Two-sided Dirac bounds for a quark with scalar confinement

In the continuum in two dimensions (ħ = c = 1, unit mass), the radial Dirac equations are G′ + κG/r = (1 + S + E − V)F and F′ − κF/r = (1 + S − E + V)G, with V = 0 and S = 2 ln(1 + r). Bound the lowest level above −1 for κ = −1/2, κ = −3/2 and κ = 1/2. Errors are relative to E.

Bounds are rounded outwards (lower ones down, upper ones up). Errors come from the printed numbers.

Eliminating F shows that Q = ∫[(G′ + κG/r)²/(1 + S + E − V) + (1 + S − E + V)G²] dr vanishes on an eigenfunction. Its denominator is positive for E > −1, as V ≤ S. Completing the square with any guess y(r) for −F/G gives Q ≥ ∫(1 + y²)(L − E)G² dr, where L = V + ((1 + S)(1 − y²) + y′ − 2κy/r)/(1 + y²). So E ≥ inf L. Since Q falls as E rises, any G with Q < 0 at a trial energy puts a level below it (Talman's minimax). Averages are taken in G². From a simple start, and with coefficients from convex optimization, each step adds the term that does best and can be rounded and proved in interval arithmetic, with near ties going to the shorter formula. A few of the others, picked by rank, are compared with it, using unrounded and uncertified optima. The tables give L at a few radii, the lower bound's error, and the time to round and prove it. Errors are measured from the middle of a validated node count's interval.

Take κ = −1/2.
1. With y = 0.3, L = V + (0.91(1 + S) + 0.3/r)/1.09 ≥ 2.06, tightest at r ≈ 0.50.
2. Adding 1/(1 + r) removes 99.7% of the error. That gain would be 94% as large with r e^(−0.5r) and 47% with r/(0.2 + r). With y = 0.6765 − 0.6765/(1 + r), y′ + y/r = 0.6765/r − 0.6765/(r(1 + r)²) and L ≥ 2.35091, tightest at r ≈ 0.66.
3. Adding r/(1 + r²) removes 58% of the error. That gain would be 88% as large with r e^(−r) and 17% with r/√(0.04 + r²). With y = 0.683 − 0.683/(1 + r) − 0.00484r/(1 + r²), y′ + y/r = 0.683/r − 0.683/(r(1 + r)²) − 0.00968/(1 + r²)² and L ≥ 2.3514, tightest at r ≈ 0.34 and 1.0.
A node count gives 2.351756 < E < 2.351757.
step | L(0.08) | L(0.31) | L(0.66) | L(1.1) | L(2) | error | time
1 | 4.40 | 2.17 | 2.10 | 2.32 | 2.81 | 12% | 10 ms
2 | 2.35150 | 2.35096 | 2.35091 | 2.35216 | 2.3663 | 0.036% | 0.1 s
3 | 2.35349 | 2.35142 | 2.35160 | 2.35143 | 2.35834 | 0.015% | 0.2 s
G = √r e^(−1.3r) has ⟨V + S⟩ ≈ 1.05861 and ⟨1.3²/(3.44 + S − V)⟩ ≈ 0.38132, whose sum is below 1.44, so E ≤ 2.44 (3.8%). G = √r e^(−2.95√(r² + 2.25)) has ⟨V + S⟩ ≈ 1.0051354 and ⟨(2.95r/√(2.25 + r²))²/(3.35194 + S − V)⟩ ≈ 0.3467941, whose sum is below 1.35194, so E ≤ 2.35194 (0.0078%). The Schrödinger equation gives about 2.694, rest mass included, which these bounds exclude even without the node count.

Take κ = −3/2.
1. With y = 0.3, L = V + (0.91(1 + S) + 0.9/r)/1.09 ≥ 2.81, tightest at r ≈ 0.99.
2. Adding e^(−r) removes 96% of the error. That gain would be 97% as large with r/√(4 + r²). With y = 0.418 − 0.402e^(−r), y′ + 3y/r = 1.254/r + 0.402(r − 3)e^(−r)/r and L ≥ 2.9526, tightest at r ≈ 1.3.
3. Adding r/(4 + r²) removes 94% of the error. That gain would be 75% as large with r e^(−0.5r). With y = 0.557 − 0.5495e^(−r) − 0.4189r/(4 + r²), y′ + 3y/r = 1.671/r + 0.5495(r − 3)e^(−r)/r − 0.8378(8 + r²)/(4 + r²)² and L ≥ 2.95859, tightest at r ≈ 0.84 and 1.7.
A node count gives 2.958960 < E < 2.958961.
step | L(0.3) | L(0.7) | L(1.1) | L(1.6) | L(2) | error | time
1 | 4.03 | 2.90 | 2.82 | 2.95 | 3.08 | 5.0% | 10 ms
2 | 2.9597 | 2.9574 | 2.9536 | 2.9579 | 2.9803 | 0.21% | 0.1 s
3 | 2.96209 | 2.95863 | 2.95869 | 2.95860 | 2.95922 | 0.013% | 0.3 s
G = r^(3/2) e^(−1.6r) has ⟨V + S⟩ ≈ 1.54984 and ⟨1.6²/(4.015 + S − V)⟩ ≈ 0.46424, whose sum is below 2.015, so E ≤ 3.015 (1.9%). G = r^(3/2) e^(−3.26√(r² + 4)) has ⟨V + S⟩ ≈ 1.4899834 and ⟨(3.26r/√(4 + r²))²/(3.95909 + S − V)⟩ ≈ 0.4691039, whose sum is below 1.95909, so E ≤ 2.95909 (0.0044%).

Take κ = 1/2.
1. With y = −0.507/r + 0.4, y′ − y/r = 1.014/r² − 0.4/r and L ≥ 2.937, tightest at r ≈ 0 and 1.1.
2. Adding 1/(1 + r) removes 97% of the error. That gain would be 98% as large with e^(−r). With y = −0.486/r + 0.597 − 0.4764/(1 + r), y′ − y/r = 0.972/r² − 0.597/r + 0.4764(1 + 2r)/(r(1 + r)²) and L ≥ 3.0296, tightest at r ≈ 0.46 and 1.3.
3. Adding e^(−0.2r) removes 99% of the error. That gain would be 99.8% as large with r/√(25 + r²). With y = −0.496016/r + 0.6457 − 0.3664/(1 + r) − 0.114713e^(−0.2r), y′ − y/r = 0.992032/r² − 0.6457/r + 0.3664(1 + 2r)/(r(1 + r)²) + 0.0229426(5 + r)e^(−0.2r)/r and L ≥ 3.032127, tightest at r ≈ 0, 0.59 and 1.4.
A node count gives 3.0321425 < E < 3.0321426.
step | L(0.2) | L(0.63) | L(1.1) | L(1.7) | L(2) | error | time
1 | 3.327 | 3.070 | 2.938 | 3.040 | 3.115 | 3.1% | 0.1 s
2 | 3.0486 | 3.0309 | 3.0304 | 3.0316 | 3.0365 | 0.084% | 0.2 s
3 | 3.032426 | 3.032130 | 3.032133 | 3.032128 | 3.032130 | 0.00051% | 0.3 s
G = r^(3/2) e^(−1.5r) has ⟨V + S⟩ ≈ 1.61833 and ⟨(2/r − 1.5)²/(4.096 + S − V)⟩ ≈ 0.47716, whose sum is below 2.096, so E ≤ 3.096 (2.1%). G = r^(3/2) e^(−3.54√(r² + 6.25)) has ⟨V + S⟩ ≈ 1.5377504 and ⟨(2/r − 3.54r/√(6.25 + r²))²/(4.03229 + S − V)⟩ ≈ 0.4945377, whose sum is below 2.03229, so E ≤ 3.03229 (0.0049%).

Without the node counts, the best bounds above put E(−3/2) − E(−1/2) between 0.6066 and 0.6077, and E(1/2) − E(−3/2) between 0.07303 and 0.07370, which fixes the sign of this spin–orbit splitting.